Slowest relaxation of a stirred mixture of 4 species

N particles react by
2A ⇌ A + C, k = 6 forward, 2 back
2A ⇌ B + C, k = 18 forward, 2 back
2A ⇌ B + D, k = 6 forward, 2 back
A + B ⇌ 2D, k = 1 forward, 3 back
2B ⇌ B + D, k = 1 forward, 3 back
B + D ⇌ 2C, k = 6 forward, 2 back
B + D ⇌ 2D, k = 1 forward, 3 back
at rates k·nn′/N, or k·n(n − 1)/N for like reactants. Bound the master equation's least nonzero decay rate Δ, over all compositions, as N → ∞.

All bounds are rounded outwards (lower ones down, upper ones up). The percentage width comes from the printed bounds.

Write dp/dt = −Hp/N. Detailed balance holds at A:B:C:D = 1:3:3:1, so H is similar to a sum of positive terms hᵢⱼ, one for each pair of particles. Two particles: H = [[60,0,−2,0,−2,−2,0,0], [0,1,0,0,0,0,0,−6], [−12,0,2,0,0,0,0,0], [0,0,0,2,0,−3,0,0], [−36,0,0,0,2,0,0,0], [−12,0,0,−2,0,12,−4,−6], [0,0,0,0,0,−6,4,0], [0,−1,0,0,0,−1,0,12]] on AA,AB,AC,BB,BC,BD,CC,DD; and H = 0 on any other pair. So a pair term has norm at most 62.084.

Upper bounds. The fractions obey a′ = −54a² − ab + 2ac + 4bc + 4bd + 3d², b′ = 24a² − ab − b² − 2bc − 6bd + 2c² + 6d², c′ = 24a² − 2ac − 2bc + 12bd − 4c², d′ = 6a² + 2ab + b² − 10bd + 2c² − 9d². Near an equilibrium, linear observables are eigenfunctions up to an error of order 1/√N, so each nonzero eigenvalue x of the linearized dynamics is at least Δ. Its matrix is minus the Jacobian. For example, by composition A:B:C:D,
1:3:3:1 has [[105,−15,−14,−18], [−45,19,−6,6], [−42,−6,32,−36], [−18,2,−12,48]]/8, x(8x³ − 204x² + 1423x − 2466) = 0, so Δ ≤ 2.609.

Lower bounds. H² sums products of pair terms that coincide (≥ 0), share one particle (T) or are disjoint (R ≥ 0). If T + tR ≥ κH for n particles and some fixed t, averaging over the n-subsets of N particles gives T + tR(n − 3)/(N − 3) ≥ κH(N − 2)/(n − 2). For large N the left side is at most H², so Δ ≥ κ/(n − 2).

Lower bounds on Δ as n grows. Knabe's version uses only the n-particle gap ε and the pair term's norm, and the other columns are κ/(n − 2):
n | largest matrix | gap ε of H ≥ | Knabe (ε − 62.084)/(n − 2) | t = 0 | t = 1 | t = 100 | seconds
3 | 20 | 1.504 | none | fails (≈ −6.7) | fails (≈ −6.7) | fails (≈ −6.7) | 0.02
4 | 35 | 3.875 | none | fails (≈ −2.6) | fails (≈ −1.3) | 1.26 | 0.04
5 | 56 | 6.891 | none | fails (≈ −1.0) | 0.417 | 2.543 | 0.04
7 | 120 | 14.3 | none | 0.0550 | 1.49 | 2.583 | 0.08
10 | 286 | 22.3 | none | 0.416 | 1.99 | 2.595 | 0.3

So 2.595 ≤ Δ ≤ 2.609, a width of 0.54% of the upper bound. A worst state (uncertified) at n = 10, t = 100 has mean composition 11:40:36:13%, against 12.5:37.5:37.5:12.5% for the best equilibrium above.